Moment hierarchy for the spin-1/2 XXZ model on the diamond-decorated tungsten carbide net, J = (1, 1), Δ = 2

Spins 1/2 with Pauli matrices X, Y, Z sit on the infinite tungsten carbide net with every bond replaced by a bonded pair of sites, each joined to both its ends. Its 3D cell has 14 sites (A1, A2, B1 to B12), and B6(−1,0,−1) is B6 shifted by (−1,0,−1) cells. Each cell's 30 bonds form two symmetry classes:
class 1, J₁ = 1: A1–B1, A1–B2, A1–B3, A1–B4, A1–B5, A1–B6(−1,0,−1), A1–B7, A1–B8(−1,0,−1), A1–B9, A1–B10, A1–B11, A1–B12, A2–B1(0,−1,0), A2–B2, A2–B3, A2–B4(1,0,0), A2–B5(0,−1,0), A2–B6, A2–B7(0,−1,1), A2–B8, A2–B9(0,−1,1), A2–B10(0,0,1), A2–B11(1,0,0), A2–B12(0,0,1) (making a connected net)
class 2, J₂ = 1: B1–B5, B2–B3, B4–B11, B6–B8, B7–B9, B10–B12 (making dimers)
H = Σ J (XᵢXⱼ + YᵢYⱼ + Δ ZᵢZⱼ) counts each bond once, with Δ = 2. Bound the ground-state energy per site, e.

Bounds and proved ranges are rounded outwards (lower ends down, upper ends up). Gaps and percentages come from the printed numbers.

Let t₁, t₂ be the means of ⟨XX + YY⟩ over each class and z₁, z₂ those of ⟨ZZ⟩ over each class. Then e = (12/7)t₁ + (3/7)t₂ + (24/7)z₁ + (6/7)z₂. Averaged over spin rotations about z, a bond has ⟨XX⟩ = ⟨YY⟩ = t/2. Squares give a first bound. Products are symmetrized, so that anticommuting strings cancel, and a string outside H is bounded by ±1.
Call A1 site 0 and B1, B2, B3, B4, B5, B7, B9, B10, B11, B12, B6(−1,0,−1), B8(−1,0,−1) sites 1 to 12, with T₁ = X₀X₁+X₀X₂+X₀X₃+X₀X₄+X₀X₅+X₀X₆+X₀X₇+X₀X₈+X₀X₉+X₀X₁₀+X₀X₁₁+X₀X₁₂+Y₀Y₁+Y₀Y₂+Y₀Y₃+Y₀Y₄+Y₀Y₅+Y₀Y₆+Y₀Y₇+Y₀Y₈+Y₀Y₉+Y₀Y₁₀+Y₀Y₁₁+Y₀Y₁₂ and T₂ = Z₀Z₁+Z₀Z₂+Z₀Z₃+Z₀Z₄+Z₀Z₅+Z₀Z₆+Z₀Z₇+Z₀Z₈+Z₀Z₉+Z₀Z₁₀+Z₀Z₁₁+Z₀Z₁₂. For V = 18.16 + 0.8 T₁ + T₂,
  0 ≤ V² = 329.7856 + 29.056 T₁ + 36.32 T₂ + 0.64 T₁² + 1.6 T₁T₂ + T₂².
On average T₁ = 12t₁, T₂ = 12z₁, T₁² ≤ 264 + 12t₂ − 24z₁, T₁T₂ = −12t₁ and T₂² ≤ 132 + 12z₂, so 329.472 t₁ + 7.68 t₂ + 420.48 z₁ + 12z₂ ≥ −630.7456.
Call B1 site 0 and A1, A2(0,1,0), B5 sites 1 to 3, with T₁ = X₀X₁+X₀X₂+Y₀Y₁+Y₀Y₂, T₂ = X₀X₃+Y₀Y₃, T₃ = Z₀Z₁+Z₀Z₂ and T₄ = Z₀Z₃. For V = 2.37 + 0.45 T₁ + 0.69 T₂ + 0.86 T₃ + T₄,
  0 ≤ V² = 5.6169 + 2.133 T₁ + 3.2706 T₂ + 4.0764 T₃ + 4.74 T₄ + 0.2025 T₁² + 0.621 T₁T₂ + 0.774 T₁T₃ + 0.9 T₁T₄ + 0.4761 T₂² + 1.1868 T₂T₃ + 1.38 T₂T₄ + 0.7396 T₃² + 1.72 T₃T₄ + T₄².
On average T₁ = 2t₁, T₂ = t₂, T₃ = 2z₁, T₄ = z₂, T₁² ≤ 8 − 4z₁, T₁T₂ = 2t₁, T₁T₃ = −2t₁, T₁T₄ = 0, T₂² = 2 − 2z₂, T₂T₃ = 0, T₂T₄ = −t₂, T₃² ≤ 4, T₃T₄ = 2z₁ and T₄² = 1, so 3.96 t₁ + 1.8906 t₂ + 10.7828 z₁ + 3.7878 z₂ ≥ −12.1475.
Multiplying by 0.0026 and 0.2166 and adding gives e ≥ −4.27109 + R, with the remainder R = −0.00008 t₁ − 0.00091 t₂ − 0.00024 z₁ + 0.00551 z₂ (rounded away from zero). Since t₁ ≤ 2, t₂ ≤ 2, z₁ ≤ 1 and z₂ ≥ −1, R ≥ −0.00773. So e ≥ −4.2789.

Any state bounds e from above. These repeat a unit along the given cell vectors, perhaps with commuting or disjoint gates on top, so that interval arithmetic can evaluate them on the infinite lattice.
optimized unit | repeated by | e ≤
14 unentangled spins | (1,0,0) (0,1,0) (0,0,1) | −2.5714
14 spins with 30 commuting gates exp(−iθSᶻSᶻ), one a bond, in local axes | (1,0,0) (0,1,0) (0,0,1) | −2.7168
two 14-site clusters | (1,2,0) (1,0,0) (0,0,1) | −2.6574
two 14-site clusters joined by four 4-site gates | (1,2,0) (1,0,0) (0,0,1) | −2.6942

The matrix ⟨P†Q⟩ over any list of operators is positive semidefinite in every state. A ground state averaged over symmetries keeps its energy, so entries can be equated under translations and 48 point operations, and many vanish or coincide by spin symmetries and time reversal. Optimizing over the remaining entries, or moments, is a semidefinite program, whose dual certificate is verified in interval arithmetic. Lists are centred on A1 and B1, with 1 included, and reach is the sum of an operator's sites' distances from the centre, in bonds. For example, with A1, B1, B2, B3 as sites 0 to 3, the matrix's real part includes
P \ Q | X₀ | X₁ | X₂ | iZ₀Y₂ | iZ₀Y₃
X₀ | 1 | (1/2)t₁ | (1/2)t₁ | (1/2)t₁ | (1/2)t₁
X₁ | (1/2)t₁ | 1 | ⟨X₁X₂⟩ | 0 | 0
X₂ | (1/2)t₁ | ⟨X₁X₂⟩ | 1 | −z₁ | 0
iZ₀Y₂ | (1/2)t₁ | 0 | −z₁ | 1 | (1/2)t₂
iZ₀Y₃ | (1/2)t₁ | 0 | 0 | (1/2)t₂ | 1

rung | operators added (how many at each centre) | moments | e ≥ | relative gap to −2.7168 | uncertified t₁, t₂, z₁, z₂ | seconds
1 | X, Y, Z to reach 1 (39+12); H's own bond strings to reach 1 (36+9) | 18 | −2.8722 | 5.7% | −0.20, −0.61, −0.69, 0.13 | <0.1
2 | X, Y, Z to reach 4 (297+378); H's own bond strings to reach 2 (54+15) | 411 | −2.8210 | 3.8% | −0.25, −0.34, −0.81, 0.62 | 0.6
3 | other Pauli strings on bonds to reach 2 (108+30) | 444 | −2.8032 | 3.2% | −0.25, −0.27, −0.82, 0.64 | 1
4 | products of spins two steps apart to reach 3 (594+369) | 1221 | −2.7198 | 0.11% | −0.17, 0.01, −0.95, 0.98 | 6
5 | H's own bond strings to reach 4 (90+105); other Pauli strings on bonds to reach 5 (540+330) | 4373 | −2.7197 | 0.11% | −0.17, 0.01, −0.95, 0.98 | 28

Starting from rung 4's −2.7198, each group of operators is either dropped or extended by one shell, and the extensions' gains were used to choose rung 5:
operators | e ≥ if dropped | next reach (how many) | moments | e ≥ if extended
X, Y, Z | −2.7285 | not run | – | –
H's own bond strings | −2.7954 | 3 (90+75) | 1725 | −2.7198
other Pauli strings on bonds | −2.7901 | 3 (180+150) | 1817 | −2.7197
products of spins two steps apart | −2.8032 | not run | – | –
Dropping products of spins two steps apart costs most, 0.0834 or 2780% of that rung's gap.

Rung 5 raises the −4.2789 worked out above to −2.7197, with a separate certificate that isn't printed. So −2.7197 ≤ e ≤ −2.7168, which is 0.1454 to 0.1483 below the unentangled state's −2.5714. Diagonalizing 14 sites with periods (1,0,0) (0,1,0) (0,0,1) gives an uncertified −2.7210, which the lower bound rules out for the infinite lattice. Minimizing and maximizing a mean under rung 4 and e ≤ −2.7168 bounds it too.
symmetry-averaged mean | rung 5, uncertified | best trial state | proved range
t₁ | −0.172 | −0.166 | −0.197 to −0.148
t₂ | 0.009 | 0.014 | −0.020 to 0.024
z₁ | −0.953 | −0.958 | not run
z₂ | 0.978 | 0.986 | 0.943 to 0.989
XX on A1–A2 (2 steps) | 0.010 | not run | −0.002 to 0.023
XX on A1–B1(0,−1,0) (3 steps) | −0.002 | not run | −0.018 to 0.014
XX on A1–B1(0,0,−1) (3 steps) | −0.002 | not run | −0.023 to 0.020
XX on A1–A1(1,0,0) (4 steps) | 0.004 | not run | not run
XX on A1–A1(0,0,1) (4 steps) | 0.004 | not run | not run

At other values of Δ, rung 4 and a state with commuting gates, its repeating unit and angles chosen afresh for each row, give these bounds, beside the rung's uncertified means:
Δ | e ≥ | e ≤ | relative gap | t₁ | t₂ | z₁ | z₂ | XX on A1–A2
0.5 | −1.5281 | −1.4497 | 5.4% | −0.77 | −0.04 | −0.16 | −0.22 | 0.33
1 | −1.7690 | −1.5480 | 14% | −0.52 | −0.67 | −0.26 | −0.34 | 0.19
1.5 | −2.1393 | −2.1163 | 1.1% | −0.30 | −0.31 | −0.71 | 0.52 | 0.08
2.5 | −3.3341 | −3.3326 | 0.045% | −0.14 | 0.01 | −0.97 | 0.99 | 0.01
3 | −3.9578 | −3.9568 | 0.025% | −0.12 | 0.01 | −0.98 | 0.99 | 0.004
4 | −5.2191 | −5.2185 | 0.011% | −0.09 | 0.004 | −0.99 | 1.00 | 0.002